The second G° level of four bosons on a centre of charge 18, by projecting the repulsion

Four identical spinless bosons of unit mass and charge −1 move around a fixed charge Z = 18. In the continuum and in atomic units, H = Σᵢ(pᵢ²/2 − 18/rᵢ) + Σᵢ<ⱼ 1/rᵢⱼ. The sector G° has L = 4 and odd parity, with multiplets at E₁ ≤ E₂ ≤ …. Enclose E₂.

Bounds and ranges are rounded outwards (lower ends down, upper ends up), with levels without repulsion and the blocks' levels rounded down. The shares kept and each step's gap come from the printed numbers.

Without repulsion the orbitals lie at −162/n², and G° begins with 1s²2p5g at −370.98; 1s²2p6g at −369; 1s²2p7g at −367.807. So E₂ ≥ −369. As Z → ∞ the second level becomes 1s²2p6g. The hydrogenic Slater integrals of 1s²2p6g, in units of Z, are F⁰ = 5/8 for 1s²; F⁰ = 59/243, G¹ = 112/2187 for 1s2p; F⁰ = 0.02778, G⁴ = 1.071×10⁻⁷ for 1s6g; F⁰ = 0.02777, F² = 0.001510, G³ = 1.174×10⁻⁴, G⁵ = 8.265×10⁻⁵ for 2p6g.

For a projector P on pair functions, Cauchy–Schwarz gives 1/r₁₂ ≥ P(P r₁₂ P)⁻¹P (Bazley). With a single function this replaces ⟨1/r₁₂⟩ by 1/⟨r₁₂⟩. At Z = 18 the six pairs of 1s²2p6g G° are:
pair | number | ⟨1/r₁₂⟩ | ⟨r₁₂⟩ | share kept
1s² S | 1 | F⁰ = 11.25 | 0.1215 | 73%
1s2p P° | 2 | F⁰ + G¹/3 = 4.678 | 0.2838 | 75%
1s6g G | 2 | F⁰ + G⁴/9 = 0.5000 | 2.446 | 82%
2p6g G° | 1 | F⁰ − F²/5 − G³/21 + G⁵/33 = 0.4944 | 2.463 | 82%
Summed over pairs, that keeps 16.5 of a repulsion of 22.1.

Let P cover all pairs from 1s, 2p, 5g–6g, so that a boson outside this set feels no repulsion. Lower all omitted orbitals of each l to the first of them, written for instance ≥7g (Fox). This comparison Hamiltonian splits into blocks. The inner block, with all four in the set, has 43 states, starting at −353.722 and −352.320. The others have infinitely degenerate levels. Here are the lowest few, one for each symmetry of the core, which is named by its largest component:
1s²2p P° + ≥7g: −349.194 − 162/49 ≥ −352.501
1s² S + ≥3d, ≥4f: −315.741 − 162/9 − 162/16 ≥ −343.866
1s²5g G + ≥3p: −320.887 − 162/9 ≥ −338.887
The first undercuts −352.320, so E₂ ≥ −352.501.

Next we add hydrogenic shells or compact orbitals r^(l+j) exp(−36r), j = 0, 1, …, whose one-boson levels are also replaced by lower bounds. Compact (1,1) means one s and one p in all. At each step E₂ lies above the lesser of the two block columns, and below full CI in the same orbitals, all verified in interval arithmetic. Gaps are relative to 21.273, the best CI energy's rise above −369, and times leave out the integrals and the other moves.
step | added | states | inner block's second level | lowest other block | CI | gap | seconds | other moves tried, and their gaps
1 | 1s, 2p, 5g–6g | 43 | −352.320 | P° + ≥7g at −352.501 | −346.740 | 27% | 0.08 | –
2 | compact (1,1) | 120 | −349.913 | P° + ≥7g at −350.093 | −346.855 | 15% | 0.05 | 7g: 25%
3 | compact (2,2,1) | 467 | −348.990 | P° + ≥7g at −349.170 | −347.033 | 10% | 0.1 | 7g: 13%
4 | compact (3,3,2,1) | 2352 | −348.515 | P° + ≥7g at −348.695 | −347.174 | 7.1% | 0.6 | 7g: 8.0%
5 | 7g | 3989 | −348.537 | P° + ≥8g at −347.920 | −347.441 | 5.2% | 0.7 | compact (5,4,3,2): 5.5%
6 | 3p, 8g | 7874 | −348.371 | P° + ≥9g at −347.224 | −347.654 | 3.4% | 0.8 | compact (5,4,3,2): 3.5%
7 | compact (5,4,3,2) | 19876 | −348.189 | P° + ≥9g at −347.042 | −347.703 | 2.3% | 4.9 | 4p, 9g: 3.0%
8 | 4p, 9g | 31729 | −348.164 | P° + ≥10g at −346.640 | −347.727 | 2.1% | 5.7 | –
Step 5 moves the limiting block's ≥7g to ≥8g, worth 162(1/49 − 1/64) = 0.775, and the bound, now set by the inner block, gains 0.158. Thus −348.164 ≤ E₂ ≤ −347.727, from step 8.

These diagnostics are uncertified, and use unrounded values. The last CI state's repulsion of 20.4 comes mainly from the pair symmetries below. The fourth column is the share that the projection misses in each step's own CI state. The last is how far the second inner level, whichever state that then is, falls if this symmetry's repulsion is dropped.
symmetry | pairs | repulsion | missed at steps 1–8 | fall
S | 1.00 | 10.9 | 27%, 6.6%, 3.3%, 2.4%, 2.4%, 2.4%, 1.9%, 1.9% | 10.9
P° | 2.00 | 8.24 | 25%, 15%, 6.9%, 3.2%, 3.2%, 2.3%, 1.5%, 1.4% | 8.60
G | 2.00 | 0.833 | 16%, 16%, 16%, 16%, 2.2%, 1.7%, 1.7%, 1.4% | 0.894
G° | 1.00 | 0.412 | 15%, 15%, 15%, 15%, 2.5%, 2.1%, 2.1%, 1.8% | 0.429
In all 0.34 is missed, 60% of it in S pairs, against a last gap of 0.437. Traces aside, the CI state (in brackets, the inner block's) has 2.000 (2.000) s, 1.000 (1.000) p and 1.000 (1.000) g bosons, and in unscreened orbitals it includes 73% (77%) 1s²2p6g, 19% (15%) 1s²2p7g, 5.4% (5.2%) 1s²2p5g and 1.1% (1.0%) 1s²3p6g.

A core with L = 0 and even parity can't couple with a free boson to G°. The G° continuum starts at the lowest P° level of three bosons, which a separate calculation puts in [−344.65, −344.64]. So E₂ is bound by 3.07 to 3.53. Step 8's other eigenvalues put E₁ in [−349.543, −349.109]. With the inner block's next level in place of its second, the lower bound on E₃ first clears −347.727 at step 6, with −347.538, and reaches −347.333 at step 8, which proves E₃ − E₂ ≥ 0.394.

Beyond first order, Δ = E₂ + (41/36)Z² − 1.22776Z lies in [−1.264, −0.826]. Projection and CI at other charges give:
Z = 6 (1s, 2p–3p, 3d–4d, 5g–11g + 14 compact): E₂ in [−34.591, −34.473], Δ in [−0.958, −0.839]
Z = 10 (1s, 2p–3p, 3d, 5g–9g + 14 compact): E₂ in [−102.687, −102.432], Δ in [−1.076, −0.820]